Cutting teropyrene into fragments: lower bounds in the Hubbard model

The molecule is C₃₆H₁₈, with the SMILES c1cc2ccc3c4ccc5c6ccc7cccc8ccc(c9ccc(c%10ccc(c1)c2c3%10)c4c59)c6c78. Its 36 carbons, numbered in that order, have one π orbital each, and the 45 bonds are 1–2–…–30, 31–32, 33–34, 35–36, 1–30, 3–31, 6–32, 7–33, 10–34, 11–35, 14–36, 18–36, 21–35, 22–34, 25–33, 26–32 and 29–31. The Hamiltonian is H = −t Σ hᵢⱼ + U Σ nᵢ↑nᵢ↓, where hᵢⱼ = Σσ (c†ᵢσ cⱼσ + h.c.) hops along a bond. Here t = 1 and U = 6, so energies are in units of t.

We bound E₀, the lowest energy of this finite lattice model with 36 π electrons, using interacting pieces of at most six atoms.

Bounds are rounded outwards (lower ones down, upper ones up, after a tiny safety margin that can shift even round values). Gaps and percentages come from the printed numbers.

From above, the best determinant found, which breaks spin symmetry with |n↑ − n↓| up to 0.89, gives −14.383 and a matrix-product state of bond dimension 300 gives E₀ ≤ −17.872, with a hopping energy of −33.2. For a lower bound, put xᵢ = nᵢ − 1 and qᵢ = xᵢ²/2. Since Σxᵢ = 0, the on-site terms equal 6Σqᵢ. If H is cut into pieces, E₀ is at least the sum of their lowest eigenvalues, each taken over all electron numbers N and spins S (Anderson's bound).

Start with the hexagons. Each term is shared equally among those of the 10 pieces that contain it. Like pieces share a row.

piece | how many | N, S | energy ≥
−(h₁₂ + h₁,₃₀ + h₂₃ + h₂₉,₃₀) − (1/2)(h₃,₃₁ + h₂₉,₃₁) + 6(q₁ + q₂ + q₃₀) + 3(q₃ + q₂₉) + 2q₃₁ | 2 | 6, 0 | −2.533
−(h₃₄ + h₄₅ + h₅₆) − (1/2)(h₃,₃₁ + h₆,₃₂ + h₃₁,₃₂) + 3(q₃ + q₆) + 6(q₄ + q₅) + 2(q₃₁ + q₃₂) | 6 | 6, 0 | −2.440
−(h₆₇ + h₂₅,₂₆) − (1/2)(h₆,₃₂ + h₇,₃₃ + h₂₅,₃₃ + h₂₆,₃₂) + 3(q₆ + q₇ + q₂₅ + q₂₆) + 2(q₃₂ + q₃₃) | 2 | 6, 0 | −2.616

So E₀ ≥ −2×2.533 − 6×2.440 − 2×2.616 = −24.938. The pieces' ground states disagree: ⟨h₃,₃₁⟩ is 0.67 in {3, 4, 5, 6, 31, 32} but 0.88 in {1, 2, 3, 29, 30, 31} (the symmetry-averaged trial state has 0.72), and ⟨q₆⟩ is 0.089 in {3, 4, 5, 6, 31, 32} but 0.119 in {6, 7, 25, 26, 32, 33} (the trial state has 0.079). Moving a little of a term to the piece where it contributes the higher energy raises the sum.

The next table tunes the shares, then adds a free-electron piece that spans the whole graph (its minimum is −Σ|one-electron levels|), and then lets overlapping pieces trade terms Sᵢ·Sⱼ, xᵢxⱼ and longer hops that cancel in the sum.

pieces | how many | atoms in each | equal | tuned | free piece | trades | gap/hopping energy | seconds
bonds | 45 | 2 | −51.23 | −50.96 | −40.53 | −40.53 | 68% | 3.3
stars (an atom and its neighbours) | 36 | 3–4 | −28.60 | −23.39 | −23.39 | −23.16 | 16% | 5.0
connected triples | 72 | 3 | −32.72 | −28.76 | −28.71 | −28.66 | 32% | 9.5
hexagons | 10 | 6 | −24.94 | −24.71 | −24.71 | −24.70 | 21% | 13
connected sets of four | 136 | 4 | −31.97 | −22.79 | −22.79 | −22.10 | 13% | 50
bonds with all their neighbours | 45 | 4–6 | −27.48 | −21.58 | −21.58 | −20.92 | 9.2% | 67

For the bonds with all their neighbours, the three steps remove 61%, 0% and 7% of the equal shares' gap. The stars end above the hexagons, although the latter have up to six atoms.

Here is a whole certificate on the bonds with all their neighbours, with the shares from the column “tuned” rounded. Six pieces are left with no terms. Copies are images under the symmetries of H. A piece's slack is its mean in the symmetry-averaged trial state less its bound.

piece | copies | N, S | energy ≥ | slack
−0.1(h₁₂ + h₃₄ + h₃,₃₁) − 0.2h₂₃ + 0.1(q₁ + q₄) + 1.1q₂ + 0.9q₃ + 0.05q₃₁ | 4 | 5, 1/2 | −0.257 | 0.043
−0.55h₁₂ − 0.35h₁,₃₀ − 0.25h₂₃ + 2.9q₁ + 3.25q₂ − 0.15q₃ + 0.65q₃₀ | 4 | 4, 0 | −0.588 | 0.073
−0.45(h₂₃ + h₄₅) − 0.8h₃₄ − 0.3h₃,₃₁ + 0.8q₂ + 4q₃ + 5q₄ + 0.6q₅ − 0.1q₃₁ | 4 | 4, 0 or 6, 0 | −0.951 | 0.167
−0.1(h₂₃ + h₃₄ + h₂₉,₃₁ + h₃₁,₃₂) − 0.2h₃,₃₁ + 0.2q₂ + 1.15q₃ + 0.1q₄ + 1.1q₃₁ | 4 | tie, 5 to 7 electrons | −0.280 | 0.055
−0.3(h₃,₃₁ + h₂₉,₃₁) − 0.35(h₆,₃₂ + h₂₆,₃₂) − 0.7h₃₁,₃₂ + 0.1(q₃ + q₂₉) + 0.25(q₆ + q₂₆) + 3.8q₃₁ + 4.2q₃₂ | 2 | 6, 0 | −0.898 | 0.193
−0.55h₄₅ − 0.95h₅₆ − 0.45(h₆₇ + h₆,₃₂) + 0.8q₄ + 5.3q₅ + 4.7q₆ + 0.15q₇ + 0.2q₃₂ | 4 | 5, 1/2 | −1.208 | 0.210
0.05(q₆ + q₇) | 4 | 2, 0 or 2, 1 | −0.001 | 0.009
−0.05(h₅₆ + h₆₇ + h₂₆,₃₂ + h₃₁,₃₂) − 0.15h₆,₃₂ + 0.1q₅ + 0.75q₆ + 0.05q₃₁ + 0.7q₃₂ | 4 | 6, 0 | −0.161 | 0.042
−0.4(h₆₇ + h₇,₃₃) − 0.9h₇₈ − 0.5h₈₉ + 0.2(q₆ + q₃₃) + 4.65q₇ + 5.25q₈ + 0.65q₉ | 4 | 5, 1/2 | −1.041 | 0.182
−0.1(h₆₇ + h₇₈ + h₂₅,₃₃ + h₃₃,₃₄) − 0.2h₇,₃₃ + 0.05q₆ + q₇ + 0.1q₈ + 0.9q₃₃ | 4 | tie, 5 to 7 electrons | −0.329 | 0.071
−0.3(h₇,₃₃ + h₁₀,₃₄ + h₂₂,₃₄ + h₂₅,₃₃) − 0.6h₃₃,₃₄ + 0.15(q₇ + q₁₀ + q₂₂ + q₂₅) + 3.8(q₃₃ + q₃₄) | 1 | 6, 0 | −0.778 | 0.173

So E₀ ≥ −4×0.257 − 4×0.588 − 4×0.951 − 4×0.280 − 2×0.898 − 4×1.208 − 4×0.001 − 4×0.161 − 4×1.041 − 4×0.329 − 0.778 = −21.838. The slacks of all copies add up to 3.967, which is this certificate's gap up to rounding, and 21% of that lies in the piece on {4, 5, 6, 7, 32} and its images. The best entry in the table of all the cuts gives −20.92 ≤ E₀ ≤ −17.872.